The spin of six strongly repelling electrons on a seven-site cluster with 11 bonds

The seven sites have one orbital each, and the 11 bonds are 1–2–3–4–5–6, 1–3, 1–5, 1–6, 3–7, 4–7 and 5–7. The Hamiltonian is H = −t Σ hᵢⱼ + U Σ nᵢ↑nᵢ↓, where hᵢⱼ = Σσ (c†ᵢσ cⱼσ + h.c.) hops along a bond. Here t = 1, so energies are in units of t.

This finite Hubbard model holds six electrons, and E(S) is its lowest energy with total spin S. Which spin does the ground state have at large U, and from which U on can that be proved?

Each U that suffices for the proof is rounded up, as are bounds marked ≤. Ratios come from the printed numbers.

The one-electron levels are −3.30104, −1.23230, −1, 1 (twice), 1.35295 and 2.18039. The fully polarized state fills the lowest six, for an energy of −2.1804 at any U. There is one hole, and the product of the matrix elements −t is negative around the loop through sites 1, 2 and 3, so Nagaoka's sign condition fails. Let T be the hopping, P project on states with no doubly occupied site, and Q = 1 − P. At U = ∞ only PTP is left.

S | multiplets in P | in Q | lowest of T | lowest of PTP
0 | 35 | 455 | −11.0667 | −3.0782
1 | 63 | 525 | −9.0667 | −2.9033
2 | 35 | 105 | −6.8344 | −2.6357
3 | 7 | 0 | −2.1804 | −2.1804

The singlet wins at U = ∞, and since that state feels no repulsion, its energy E* ≈ −3.0782 is an upper bound at every U. For another spin, let γ be the height of PTP above E*, and κ the depth of T below E*, so that Q(H − E*)Q ≥ U − κ. With B = QTP, the Schur complement shows that this spin lies above E* once U > κ + ‖B(PTP − E*)⁻¹B†‖, and more crudely once U > κ + ‖B‖²/γ. For S = 1 the crude value is about 5.9885 + 21.39/0.1749. Keeping all of QHQ gives the exact U at which the spin passes E*. Each value is rounded up and verified (0.2 s in all), and covers every larger U. S = 3 has no states in Q, and stays above E*.

S | κ | γ | ‖B‖² | U that suffices: crude | with the resolvent | with all of QHQ
1 | 5.9885 | 0.1749 | 21.39 | 129 | 117 | 110
2 | 3.7562 | 0.4425 | 14.23 | 36.0 | 29.7 | 24.4

So the ground state is a singlet for every U ≥ 110. The crude test asks for 1.17 times that, and the resolvent for 1.06 times. The singlet's own energy is lower at finite U, and an upper bound found at one U holds for all smaller U. Using it in place of E* extends the proof a step at a time.

from U | E(0) ≤ | first other spin to reach it | proved down to U
110 | −3.2942 | 1 | 48.8
48.8 | −3.5609 | 1 | 28.7
28.7 | −3.8888 | 1 | 18.8
18.8 | −4.2935 | 1 | 12.9
12.9 | −4.8011 | 1 | 8.98
8.98 | −5.4458 | 1 | 6.12
6.12 | −6.2893 | 1 | 3.85
3.85 | −7.4229 | 1 | 1.9

Together these prove S = 0 for all U ≥ 1.9, where we stop. Uncertified values of E(S) − E*, for the spins that depend on U, are:

U | S = 0 | S = 1 | S = 2
5 | −3.701 | −2.733 | −1.389
10 | −2.160 | −1.559 | −0.592
20 | −1.146 | −0.752 | −0.094
50 | −0.471 | −0.206 | 0.224
100 | −0.237 | −0.017 | 0.335
200 | −0.119 | 0.079 | 0.389
500 | −0.048 | 0.136 | 0.421

Other electron numbers N < 7 go the same way.

N | E* | other S | κ | γ | ‖B‖² | U with the resolvent | with all of QHQ
2 | −5.5253 (S = 0) | 1 | −0.9920 | 0.9920 | 0.00 | 0 | 0
3 | −5.8487 (S = 1/2) | 3/2 | −0.3154 | 0.3154 | 0.00 | 0 | 0
4 | −5.7887 (S = 1) | 0 | 3.2780 | 0.1958 | 21.56 | 74 | 67.6
4 | the same | 2 | −1.2554 | 1.2554 | 0.00 | 0 | 0
5 | −4.7619 (S = 1/2) | 3/2 | 3.0725 | 0.5582 | 15.23 | 26.4 | 21.5
5 | the same | 5/2 | −1.2286 | 1.2286 | 0.00 | 0 | 0